Weighted cluster bounds for the attractive Hubbard model on the diamond chain with flux π at n = 1

Spin-½ electrons move on an infinite one-dimensional lattice with sites A, B and C in each cell. Each cell's bonds, with the far end's cell offset in brackets, are A–B, A–C, B–A(1), with t = 1; C–A(1), with t = −1. Coordination numbers are 4 for A, and 2 for B and C.

  H = −Σ_bonds t T_ij + Σ_sites (U/2) q_i²,

with T_ij = Σ_σ (c†_iσ c_jσ + h.c.) and q_i = n_i − 1. Here U = −3. There is n = 1 electron per site, and e is the ground-state energy per site. How well do clusters of 2 to 7 sites, and stars, bound e from below?

Bounds are rounded outwards (lower ones down, upper ones up), and levels are rounded down unless marked “about”. Unless stated otherwise, gaps and percentages come from the printed numbers.

Single bonds. Sharing each site's terms equally among its bonds writes H as a sum of two-site operators h.
  4 per cell (1 = A, 2 = B): h = −T_12 − 0.375 q_1² − 0.75 q_2². Its covalent and even ionic singlets form [[0, −2], [−2, −1.125]]. With N = 0 to 4 electrons the lowest levels are −1.125, −0.5625 − 0.0625√265 ≥ −1.5800, −0.5625 − 0.0625√1105 ≥ −2.6401, −0.5625 − 0.0625√265 ≥ −1.5800 and −1.125.
The minima add, so e ≥ 4 × (−2.6401)/3 ≥ −3.5202.

Stars. Give each site its own terms and half of each of its bonds. Its neighbours then enter through a single orbital 2, with hopping ½√(Σt²).
  A: Σt² = 4 × 1², so h = −T_12 − 1.5 q_1², with lowest levels −1.5, −2, −0.75 − 0.25√73 ≥ −2.8861, −2 and −1.5 for N = 0 to 4.
  B and C: Σt² = 2 × 1², so h = −√0.5 T_12 − 1.5 q_1², with lowest levels −1.5, −0.75 − 0.25√17 ≥ −1.7808, −0.75 − 0.25√41 ≥ −2.3508, −0.75 − 0.25√17 ≥ −1.7808 and −1.5 for N = 0 to 4.
So e ≥ [−2.8861 + 2 × (−2.3508)]/3 ≥ −2.5293.

Upper bounds come from trial states. Uncorrelated sites, filled at random so as to minimize just the on-site terms, have energy −1.5. A BCS state (on-site pair amplitudes up to 0.34) gives e ≤ −2.2575. Matrix-product states of bond dimension 16, 40 and 100 give e ≤ −2.2883, −2.3145 and −2.3166. A gap is the distance from a lower bound to −2.3166, relative to the energy −1.5 + 2.3166 = 0.8166 gained over the uncorrelated sites.

Anderson's clusters. Averaging a ground state over the lattice's symmetries keeps its energy and gives equivalent terms equal means. The equivalent sites are B ~ C. Symmetries may change signs of c, so within a type a hopping on a bond of opposite t counts with a minus sign. So if a cluster operator h has the same total coefficient, for each type of term, as one cell of H, then 3e = ⟨h⟩, which is at least the lowest level λ of h over all sectors of particle number and Sᶻ. Particle–hole symmetry makes a chemical potential unnecessary. A cluster's means refer to the lowest state of h, or to a mixture if there are several. The table gives the lower bound on e when each total is shared equally, and when the shares are optimized. Sites are named by position, so B1 is site B of cell 1.
row | sites | shape | bonds | largest sector | equal weights | optimized | gap | seconds
(a) | A0 B0 C0 | path | 2 | 9 | −2.8514 | −2.8514 | 65% | <0.1
(b) | A0 B0 A1 | path | 2 | 9 | −2.7983 | −2.7983 | 59% | <0.1
(c) | A0 B0 C0 A1 | 4-ring | 4 | 36 | −2.7514 | −2.7514 | 53% | <0.1
(d) | A0 B0 C0 A1 B1 | 4-ring, one dangling site | 5 | 100 | −2.6196 | −2.5008 | 23% | 0.3
(e) | A0 B0 C0 A1 B1 C1 | 4-ring, two dangling sites | 6 | 400 | −2.5159 | −2.3604 | 5.4% | 0.5
(f) | A0 B0 C0 A1 B1 C1 A2 | two 4-rings | 8 | 1225 | −2.5202 | −2.3467 | 3.7% | 3
With equal weights (f) loses to some smaller cluster. Optimized, (d) with 5 sites beats every equal-weight row.

Number the sites as listed, from 1. Row (d) has bonds 12 13 24 34 45. Its optimized weights round to
  h = −0.23 T_12 − 0.23 T_13 − 1.28 T_24 + 1.28 T_34 − 0.98 T_45 + 0.27 q_1² − 1.77 q_4² − 1.51 q_2² − 1.51 q_3² + 0.02 q_5².
With 0, 1, 2, … electrons the lowest levels are about −4.50, −5.33, −7.16, −7.507, −7.502, −7.507, −7.502, −7.507, −7.16, −5.33, −4.50. The proved minimum gives e ≥ −7.5069/3 = −2.5023. A separate certificate, not shown, has less rounded coefficients, and its own minimum over all particle numbers gives −2.5008.

Row (e) has bonds 12 13 24 34 45 46. Its optimized weights round to
  h = −0.22 T_12 − 0.22 T_13 − 1.05 T_24 + 1.05 T_34 − 1.46(T_45 + T_46)/2 + 0.21 q_1² − 1.71 q_4² − 1.5 q_2² − 1.5 q_3².
The levels are about −4.50, −5.23, −6.80, −7.079, −7.081, −7.081, −7.081, −7.081, −7.081, −7.079, −6.80, −5.23, −4.50. The proved minimum gives e ≥ −7.0815/3 = −2.3605. A separate certificate with less rounded coefficients gives −2.3604.

Row (f) has bonds 12 13 24 34 45 46 57 67. In its certificate, h is the sum over rows of the coefficient times the average of the operators.
operators | equal share | mean at equal shares (uncertified) | optimized coefficient, rounded
T_ij, total −4:
  T_12 | 1/8 | 1.28 | −0.12
  T_13 | 1/8 | 1.28 | −0.12
  T_24 | 1/8 | 0.94 | −0.88
  −T_34 | 1/8 | 0.94 | −0.88
  T_45 | 1/8 | 0.94 | −0.88
  T_46 | 1/8 | 0.94 | −0.88
  T_57 | 1/8 | 1.28 | −0.12
  −T_67 | 1/8 | 1.28 | −0.12
q_i² on A, total −1.5:
  q_1² | 1/3 | 0.67 | 0.11
  q_4² | 1/3 | 0.61 | −1.72
  q_7² | 1/3 | 0.67 | 0.11
q_i² on B and C, total −3:
  q_2² | 1/4 | 0.71 | −0.75
  q_3² | 1/4 | 0.71 | −0.75
  q_5² | 1/4 | 0.71 | −0.75
  q_6² | 1/4 | 0.71 | −0.75
The levels are about −4.50, −5.09, −6.74, −6.89, −7.038, −7.036, −7.040, −7.036, −7.040, −7.036, −7.038, −6.89, −6.74, −5.09, −4.50. The proved minimum gives e ≥ −7.0402/3 ≥ −2.3468. A separate certificate with less rounded coefficients gives −2.3467. Equal weights let ⟨−T_67⟩ exceed ⟨T_46⟩ by 0.34, and the optimum brings both to about 0.93.

Reweighting (f) gains 0.1735, or 85% of its gap at equal weights. By the unrounded bounds of separate runs, reweighting only T_ij gives 48% of that gain and only q_i² gives 2%.

The gap 0.0301 of (f) splits among the terms of H by the difference of their uncertified means (each T as on the first bond of its type):
term | coefficient per site | mean in the bound | in the best trial state | part of the gap
T_ij | −4/3 | 0.9311 | 0.9166 | 0.019
q_i² on A | −0.5 | 0.6464 | 0.6449 | 0.001
q_i² on B and C | −1 | 0.7820 | 0.7721 | 0.010

Result: −2.3467 ≤ e ≤ −2.3166, a gap of 3.7%. The lower bound comes from the separate certificate for row (f). The best mean-field energy found, −2.2575, is too high by 0.0591 to 0.0892.